Magnetization steps of spins 5/2 on a closed ladder of 3 rungs with crossed diagonals

All 6 sites have spin s = 5/2. H = Σ J Sᵢ·Sⱼ over 15 bonds:
J = 1 on 1–2, 1–3, 1–4, 1–5, 1–6, 2–3, 2–4, 2–5, 2–6, 3–4, 3–5, 3–6, 4–5, 4–6, 5–6
Bound the lowest energy E(S) of each total spin. With M the total Sᶻ, which M are provably the ground state's in H − hM?

Bounds on E(S) are rounded outwards (lower ones down, upper ones up). Gaps, steps and percentages come from the printed numbers.

The polarized state has E(15) = 15×6.25 = 93.75. A magnon Σ uᵢS⁻ᵢ lowers this by ε if εuᵢ = Σⱼ J sⱼ(uᵢ − uⱼ). Here Σⱼ J sⱼ is 12.5 on every site, which leads to ε(ε − 15)⁵ = 0. The largest ε is 15 (5-fold). With each spin split into 2s spins 1/2, magnons are bosons whose hard cores and SᶻSᶻ repulsion (J > 0) only raise the energy, so E(15 − k) ≥ 93.75 − 15k, and ε is the saturation field. A mode with this ε has u = 1 on {1} and −1 on {2}, and 0 elsewhere.

For S = 3, split H − 3M into solvable pieces, whose minima add up to a lower bound. S(A) sums the spins on the sites A. M′ is a piece's own M:
  0.5 S(1…6)² − 3M′ is least at spin 2: 0.5×6 − 3×2 = −3
The pieces' fields total 3 on every site. Subtract the squares' s(s+1) terms, 26.25. The sum is −3 − 26.25 = −29.25, so at M = S, E(S) ≥ −29.25 + 3S.

A moment bound minimizes ⟨H⟩ requiring only ⟨O†O⟩ ≥ 0 for spin polynomials O of a given degree (at degree 3, scalars and vectors on connected sites), and that S² acts as S(S+1) in the moments used. From degree 2 it also uses two facts about a sector's lowest state: ⟨[H, Sᵢ·Sⱼ×Sₖ]⟩ = 0, and ⟨[O, [H, O]]⟩ ≥ 0 for O = Σ c Sᵢ·Sⱼ. At S = 3 the sizes are 1 (<0.1 s), 4 (<0.1 s) and 12 (0.1 s) moments. Certified bounds on E(S), with the pieces retuned for each S:
S | multiplets | magnons ≥ | pieces ≥ | degree 1 ≥ | degree 2 ≥ | degree 3 ≥ | trial ≤
14 | 5 | 78.75 | 78.75 | 78.74 | 78.74 | 78.74 | 78.75
13 | 15 | 63.75 | 64.75 | 64.74 | 64.74 | 64.74 | 64.76
12 | 35 | 48.75 | 51.75 | 51.74 | 51.74 | 51.74 | 51.76
11 | 70 | 33.75 | 39.75 | 39.74 | 39.74 | 39.74 | 39.76
10 | 126 | 18.75 | 28.75 | 28.74 | 28.74 | 28.74 | 28.76
9 | 204 | 3.75 | 18.75 | 18.74 | 18.74 | 18.74 | 18.76
8 | 300 | −11.25 | 9.75 | 9.74 | 9.74 | 9.74 | 9.76
7 | 405 | −26.25 | 1.75 | 1.74 | 1.74 | 1.74 | 1.76
6 | 505 | −41.25 | −5.25 | −5.26 | −5.26 | −5.26 | −5.24
5 | 581 | −56.25 | −11.25 | −11.26 | −11.26 | −11.26 | −11.24
4 | 609 | −71.25 | −16.25 | −16.26 | −16.26 | −16.26 | −16.24
3 | 575 | −86.25 | −20.25 | −20.26 | −20.26 | −20.26 | −20.24
2 | 475 | −101.25 | −23.25 | −23.26 | −23.26 | −23.26 | −23.24
1 | 315 | −116.25 | −25.25 | −25.26 | −25.26 | −25.26 | −25.24
0 | 111 | −131.25 | −26.25 | −26.26 | −26.26 | −26.26 | −26.24

Relative to the spectrum's width, about 93.75 + 26.24 = 119.99, the worst gaps to the trial energies are 88% for magnons (at S = 0), mere rounding for pieces, mere rounding for degree 1, mere rounding for degree 2 and mere rounding for degree 3.

M = S is lowest wherever its trial energy − hS is below the lower bound − hS′ of every other spin S′. That proves these steps below saturation:
  M = 0 between h = 0 and −25.25 + 26.24 = 0.99
  M = 1 between h = −25.24 + 26.25 = 1.01 and −23.25 + 25.24 = 1.99
  M = 2 between h = −23.24 + 25.25 = 2.01 and −20.25 + 23.24 = 2.99
  M = 3 between h = −20.24 + 23.25 = 3.01 and −16.25 + 20.24 = 3.99
  M = 4 between h = −16.24 + 20.25 = 4.01 and −11.25 + 16.24 = 4.99
  M = 5 between h = −11.24 + 16.25 = 5.01 and −5.25 + 11.24 = 5.99
  M = 6 between h = −5.24 + 11.25 = 6.01 and 1.75 + 5.24 = 6.99
  M = 7 between h = 1.76 + 5.25 = 7.01 and 9.75 − 1.76 = 7.99
  M = 8 between h = 9.76 − 1.75 = 8.01 and 18.75 − 9.76 = 8.99
  M = 9 between h = 18.76 − 9.75 = 9.01 and 28.75 − 18.76 = 9.99
  M = 10 between h = 28.76 − 18.75 = 10.01 and 39.75 − 28.76 = 10.99
  M = 11 between h = 39.76 − 28.75 = 11.01 and 51.75 − 39.76 = 11.99
  M = 12 between h = 51.76 − 39.75 = 12.01 and 64.75 − 51.76 = 12.99
  M = 13 between h = 64.76 − 51.75 = 13.01 and 78.75 − 64.76 = 13.99
  M = 14 between h = 78.75 − 64.75 = 14 and 93.75 − 78.75 = 15
The widest of these, at 14/15 of the full M, spans 6.7% of the saturation field.